XY complete graph of six spins with a mode that reaches three spins

With Pauli matrices X, Y, Z, and no cut-off on the quanta, whose energy is the unit,
H = h + a†a + gV(a + a†), g = 0.8,
h = 0.5(X₁X₂ + Y₁Y₂ + X₁X₃ + Y₁Y₃ + X₁X₄ + Y₁Y₄ + X₁X₅ + Y₁Y₅ + X₁X₆ + Y₁Y₆ + X₂X₃ + Y₂Y₃ + X₂X₄ + Y₂Y₄ + X₂X₅ + Y₂Y₅ + X₂X₆ + Y₂Y₆ + X₃X₄ + Y₃Y₄ + X₃X₅ + Y₃Y₅ + X₃X₆ + Y₃Y₆ + X₄X₅ + Y₄Y₅ + X₄X₆ + Y₄Y₆ + X₅X₆ + Y₅Y₆),
V = Z₂ + Z₃ + Z₅.
Enclose the lowest energy E.

Bounds, which may include a small safety margin, are rounded outwards (lower ones down, upper ones up). Gaps come from the printed numbers.

h has the lowest level −3.000. With |A|² = A†A, dropping |a + gV|² leaves h − 0.64V² ≥ −7.159, where
V² = 3 + 2(Z₂Z₃ + Z₂Z₅ + Z₃Z₅).
The bound ignores the commutators
C = [h, V] = −i(X₁Y₂ − Y₁X₂ + X₁Y₃ − Y₁X₃ + X₁Y₅ − Y₁X₅ − X₂Y₄ + Y₂X₄ − X₂Y₆ + Y₂X₆ − X₃Y₄ + Y₃X₄ − X₃Y₆ + Y₃X₆ + X₄Y₅ − Y₄X₅ − X₅Y₆ + Y₅X₆),
D = [V, C] = −2(X₁X₂ + Y₁Y₂ + X₁X₃ + Y₁Y₃ + X₁X₅ + Y₁Y₅ + X₂X₄ + Y₂Y₄ + X₂X₆ + Y₂Y₆ + X₃X₄ + Y₃Y₄ + X₃X₆ + Y₃Y₆ + X₄X₅ + Y₄Y₅ + X₅X₆ + Y₅Y₆),
C†C = 18 − 2(Z₁Z₂ + Z₁Z₃ + Z₁Z₅ + Z₂Z₄ + Z₂Z₆ + Z₃Z₄ + Z₃Z₆ + Z₄Z₅ + Z₅Z₆) + 6(X₁X₄ + Y₁Y₄ + X₁X₆ + Y₁Y₆ + X₂X₃ + Y₂Y₃ + X₂X₅ + Y₂Y₅ + X₃X₅ + Y₃Y₅ + X₄X₆ + Y₄Y₆) − 2(X₁X₂Y₃Y₄ + X₁Y₂X₃Y₄ + Y₁X₂Y₃X₄ + Y₁Y₂X₃X₄ + X₁X₂Y₃Y₆ + X₁Y₂X₃Y₆ + Y₁X₂Y₃X₆ + Y₁Y₂X₃X₆ + X₁X₂Y₄Y₅ + X₁Y₂Y₄X₅ + Y₁X₂X₄Y₅ + Y₁Y₂X₄X₅ + X₁X₂Y₅Y₆ + X₁Y₂X₅Y₆ + Y₁X₂Y₅X₆ + Y₁Y₂X₅X₆ + X₁X₃Y₄Y₅ + X₁Y₃Y₄X₅ + Y₁X₃X₄Y₅ + Y₁Y₃X₄X₅ + X₁X₃Y₅Y₆ + X₁Y₃X₅Y₆ + Y₁X₃Y₅X₆ + Y₁Y₃X₅X₆ + X₂Y₃X₄Y₆ + X₂Y₃Y₄X₆ + Y₂X₃X₄Y₆ + Y₂X₃Y₄X₆ + X₂X₄Y₅Y₆ + X₂Y₄Y₅X₆ + Y₂X₄X₅Y₆ + Y₂Y₄X₅X₆ + X₃X₄Y₅Y₆ + X₃Y₄Y₅X₆ + Y₃X₄X₅Y₆ + Y₃Y₄X₅X₆) + 4(X₁Y₂Y₃X₄ + Y₁X₂X₃Y₄ + X₁Y₂Y₃X₆ + Y₁X₂X₃Y₆ + X₁Y₂X₄Y₅ + Y₁X₂Y₄X₅ + X₁Y₂Y₅X₆ + Y₁X₂X₅Y₆ + X₁Y₃X₄Y₅ + Y₁X₃Y₄X₅ + X₁Y₃Y₅X₆ + Y₁X₃X₅Y₆ + X₂X₃Y₄Y₆ + Y₂Y₃X₄X₆ + X₂Y₄X₅Y₆ + Y₂X₄Y₅X₆ + X₃Y₄X₅Y₆ + Y₃X₄Y₅X₆).

Eigenstates have ⟨[H, Va]⟩ = ⟨(C − V)a − gV²⟩ = 0. Adding cg times this and its adjoint turns the square into |a + g(1 − c)V − gcC|², and leaves h − g²[(1 + c²)V² − c(1 − c)D + c²C†C]. Its lowest level, a lower bound on E for any c, is at least −7.128 at c = 0.02, −7.117 at 0.03, −7.105 at 0.05, −7.135 at 0.1 and −7.246 at 0.15 (near the best of eleven values tried, 20 ms in all). For c = 0.05 the operator is
h − 0.6416V² + 0.0304D − 0.0016C†C.

The adiabatic bound works with the coordinate q = (a + a†)/2 instead. The zero-point energy of an oscillator of frequency κ gives a†a ≥ (1 − κ²)q² − (1 − κ)/2, and what is left can be minimized at each q. The lowest level of h + 1.6qV is concave in q, so it lies above its chords, and its slope is at most 4.8 in size. At q = 0, ±0.4, …, ±2.8 it is at least −3.001, −3.79, −5.424, −7.236, −9.079, −10.944, −12.821, −14.708. With κ = 0.05 the worst piece is −1.559 − 4.6925q + 0.9975q² − 0.475, at q ≈ 2.352, so E ≥ −7.553. A finer and wider grid gives −7.552 at κ = 0.05, and a coherent state at q = 2.4 gives E ≤ −7.060.

Ritz gives −3.891 with 1 quantum, −4.682 with 2, −5.889 with 4, −6.844 with 8 and −7.06944 with 16. From below, E ≥ x if every 64×64 pivot Fₙ = h + n − x − (n + 1)g²VFₙ₊₁⁻¹V is positive, where a completed square shows Fₙ ≥ n/2 for large n. With that and Ritz at 42 quanta, E is in [−7.0700018, −7.0700017] (0.2 s). Relative to the shift from h's level (≈ 4.07) the gaps are 2.2% (square), 0.86% (commutator) and 12% (adiabatic).

uncertified means | h | V² | D | C†C
lowest level at c = 0 | −1.66 | 8.60 | 3.03 | 12.00
at c = 0.05 | −1.60 | 8.68 | 2.72 | 12.00
Ritz state, with ⟨a†a⟩ ≈ 5.5 | −1.54 | 8.74 | 2.42 | 12.00

As g varies, with the lower bounds on the left:
g | square | commutator (c) | adiabatic (κ) | E | coherent state
0.2 | −3.205 | −3.117 (0.25) | −3.108 (0.8) | [−3.072, −3.071] | −2.999
0.4 | −3.868 | −3.532 (0.25) | −3.571 (0.25) | [−3.369, −3.368] | −3.149
0.6 | −5.128 | −4.742 (0.1) | −5.170 (0.1) | [−4.701, −4.700] | −4.688
0.8 | −7.159 | −7.105 (0.05) | −7.552 (0.05) | [−7.071, −7.070] | −7.060
1.2 | −14.179 | −14.140 (0.03) | −14.615 (0) | [−14.118, −14.117] | −14.108
1.6 | −24.173 | −24.147 (0.02) | −24.632 (0) | [−24.133, −24.132] | −24.129